Free energy of a sixteen-vertex model on the square lattice

Each edge of the infinite square lattice is empty (0) or carries a bond (1). A vertex has Boltzmann weight 2 with no bond; 1 with two bonds in line, two bonds at a right angle or three bonds; and is otherwise forbidden. Bound κ = lim Z^(1/N), where Z sums these weights on a rectangle of N vertices, with the outgoing edges free. The free energy per vertex is −kT ln κ.

Bounds are rounded outwards (lower ones down, upper ones up), and the gaps between them come from the printed numbers.

Let λₙ and μₙ be the growth factors of Z per row on an open strip and on a cylinder, with rows of n vertices. Building Z column by column instead uses a matrix S that is symmetric, because the weights are mirror symmetric. Rayleigh's principle for S, with half of a strip as trial vector, gives κ^(n−m) ≥ λₙ/λₘ for even m < n, and tr Sⁿ gives κⁿ ≤ μₙ for even n (Calkin–Wilf).

Each growth factor is the top eigenvalue of a transfer matrix T, in which a row stands for the n edges that lead to the next. Rows equivalent under spatial symmetry form one class. Entry (i, j) sums the weights of all rows of class j that can follow one of class i. Rows that are forbidden, or that nothing can follow, are left out.

With no vertices a row is one free edge, so λ₀ = 2.
Strip of 1, on 0, 1: T = [3 3; 3 3], so λ₁ = 6.
Strip of 2, on 00, 01, 11: T = [5 8 5; 4 10 4; 5 8 5], so λ₂ = 18.
Cylinder of 2, joined both ways round, on 00, 01, 11: T = [5 2 3; 1 5 2; 3 4 3] has the characteristic factor x³ − 13x² + 36x − 8, so μ₂ ≈ 9.1688.
Strip of 3, on 000, 001, 010, 011, 101, 111: T = [9 12 5 14 6 8; 6 15 7 13 6 7; 5 14 8 14 8 5; 7 13 7 13 7 7; 6 12 8 14 9 5; 8 14 5 14 5 8], so λ₃ = 54.
Cylinder of 3, on 000, 001, 011, 111: T = [9 3 12 4; 1 12 10 3; 4 10 11 3; 4 9 9 4] maps (2, 2, 2, 2) to (56, 52, 56, 52), so 52/2 ≤ μ₃ ≤ 56/2. Numerically, μ₃ ≈ 27.045.
Strip of 4, on 0000, 0001, 0010, 0011, 0101, 0110, 0111, 1001, 1011, 1111: T = [17 20 14 22 16 10 22 8 20 13; 10 25 19 17 17 11 23 10 19 11; 7 19 24 24 21 9 18 10 21 9; 11 17 24 27 18 6 18 8 21 12; 8 17 21 18 27 12 18 11 24 6; 10 22 18 12 24 13 22 13 18 10; 11 23 18 18 18 11 23 11 18 11; 8 20 20 16 22 13 22 17 14 10; 10 19 21 21 24 9 18 7 24 9; 13 22 18 24 12 10 22 10 18 13], so λ₄ = 162.
Cylinder of 4, on 0000, 0001, 0011, 0101, 0111, 1111: T = [17 4 24 10 20 7; 1 25 20 9 20 5; 6 20 22 10 18 6; 5 18 20 15 22 2; 5 20 18 11 21 5; 7 20 24 4 20 7] maps (2, 2, 2, 2, 2, 2) to (164, 160, 164, 164, 160, 164), so 160/2 ≤ μ₄ ≤ 164/2. Numerically, μ₄ ≈ 81.014.
Cylinder of 6, on 000000, 000001, 000011, 000101, 000111, 001001, 001011, 001111, 010101, 010111, 011011, 011111, 111111: T = [65 6 108 66 66 27 96 78 14 66 36 84 18; 1 99 72 54 74 24 128 72 19 65 34 73 13; 18 72 77 66 64 31 120 75 18 68 32 74 15; 11 54 66 80 72 39 142 58 24 72 39 66 7; 11 74 64 72 83 35 122 70 15 62 31 75 14; 9 48 62 78 70 48 160 78 24 60 28 54 11; 8 64 60 71 61 40 152 66 29 71 33 63 10; 13 72 75 58 70 39 132 83 18 58 27 70 15; 7 57 54 72 45 36 174 54 38 87 51 51 2; 11 65 68 72 62 30 142 58 29 81 39 66 7; 12 68 64 78 62 28 132 54 34 78 43 66 11; 14 73 74 66 75 27 126 70 17 66 33 74 13; 18 78 90 42 84 33 120 90 4 42 33 78 18] maps (2, 2, 2, 2, 2, 2, 2, 2, 2, 2, 2, 2, 2) to (1460, 1456, 1460, 1460, 1456, 1460, 1456, 1460, 1456, 1460, 1460, 1456, 1460), so 1456/2 ≤ μ₆ ≤ 1460/2. Numerically, μ₆ ≈ 729.00.

Each eigenvalue lies between a Rayleigh quotient and the largest ratio (Tv)ᵢ/vᵢ of a positive vector (Collatz–Wielandt), and what follows uses those enclosures unrounded, or the exact values. The table takes the best m, and gives the least gap so far in ln κ over the estimated entropy, Δ ≈ 0.983 per vertex.
n | m | κ ≥ | κ ≤ | gap/Δ | time
1 | 0 | 3.0000 | – | – | <0.01 s
2 | 0 | 3.0000000000 | 3.0280035774 | 0.95% | <0.01 s
3 | 2 | 3.0000 | – | 0.95% | <0.01 s
4 | 2 | 3.00000 | 3.00013 | 0.0044% | <0.01 s
5 | 4 | 2.99999 | – | 0.0044% | <0.01 s
6 | 4 | 2.99999999 | 3.00000097 | 3.3×10⁻⁵% | <0.01 s
7 | 6 | 2.99999999 | – | 3.3×10⁻⁵% | <0.01 s
8 | 6 | 2.9999999999 | 3.0000000088 | 3.0×10⁻⁷% | <0.01 s

Altogether 3.0000000000 ≤ κ ≤ 3.0000000088, so 1.0986122886 ≤ ln κ ≤ 1.0986122917. Averaging each vertex weight independently, like Pauling, gives κ ≈ 4 × 12/16 = 3.0000, whose logarithm is not excluded by the bounds.